A Delsarte–Yudin test of the axes through a regular simplex with 23 vertices as a ground state of exp(−2r)/r on ℝP²¹

N = 23 undirected axes in ℝ²² act as classical particles. Two at an angle θ have the distance r = sin θ. The energy E sums exp(−2r)/r over all 253 pairs, and E₀ is its minimum. The candidate is the axes through the vectors in ℝ²³ with 1 entry 22 and 22 entries −1, normalized, in the hyperplane of zero sum.

Bounds are rounded outwards (lower ones down, upper ones up).

Each has squared length 506. Moving j of the positive entries, in C(1, j) C(22, j) ways, lowers the dot product by 529j, so the inner product of the unit vectors is 1 − (23/22)j. For axes these inner products are squared.

Write exp(−2r)/r as f(t), with t = cos²θ. The zonal polynomials of ℝP²¹ are P₁ = (22t − 1)/21, P₂ = (208t² − 48t + 1)/161, P₃ = (1456t³ − 728t² + 78t − 1)/805, … Decimals are calculated from unrounded values, and then rounded.
t | partners n | f | P₁ | P₂ | P₃
1/484 | 22 | 0.13575565 | −1/22 | 82/14641 | −0.0010459
So E/N = ½ Σ n f = 1.4933122. The candidate's structure factors S_k = 1 + Σ n P_k are S₁ = 0, S₂ = 1495/1331, S₃ = 0.97699, so it's a 1-design. Any configuration's S_k are sums of squares, and for h = Σ c_k P_k,
2E/N = 23c₀ − h(1) + Σ n (f − h) + Σ_(k≥1) c_k S_k.
A bound needs h ≤ f and c₁, c₂, … ≥ 0.

Equality needs h to touch f at the candidate's value of t, tangentially. That takes degree 1, which the design's strength covers. At t = 1/484, f = 0.13575565 and f′ = 0.20391447, so the tangent is h = 0.14460318 + 0.19464563 P₁. The slack f − h = (t − 1/484)² f⁽²⁾(ξ)/2 is nonnegative, like every derivative of f.

Hence E₀/N ≥ (23c₀ − h(1))/2 ≈ (23 × 0.14460318 − 0.33924881)/2. Both slack sums vanish exactly on the candidate, so it is a ground state, and 1.493312 ≤ E₀/N ≤ 1.493313. Newton's products have no negative coefficient on P₁, P₂, …, so the proof works for every f with nonnegative derivatives: the candidate is universally optimal in Cohn and Kumar's sense.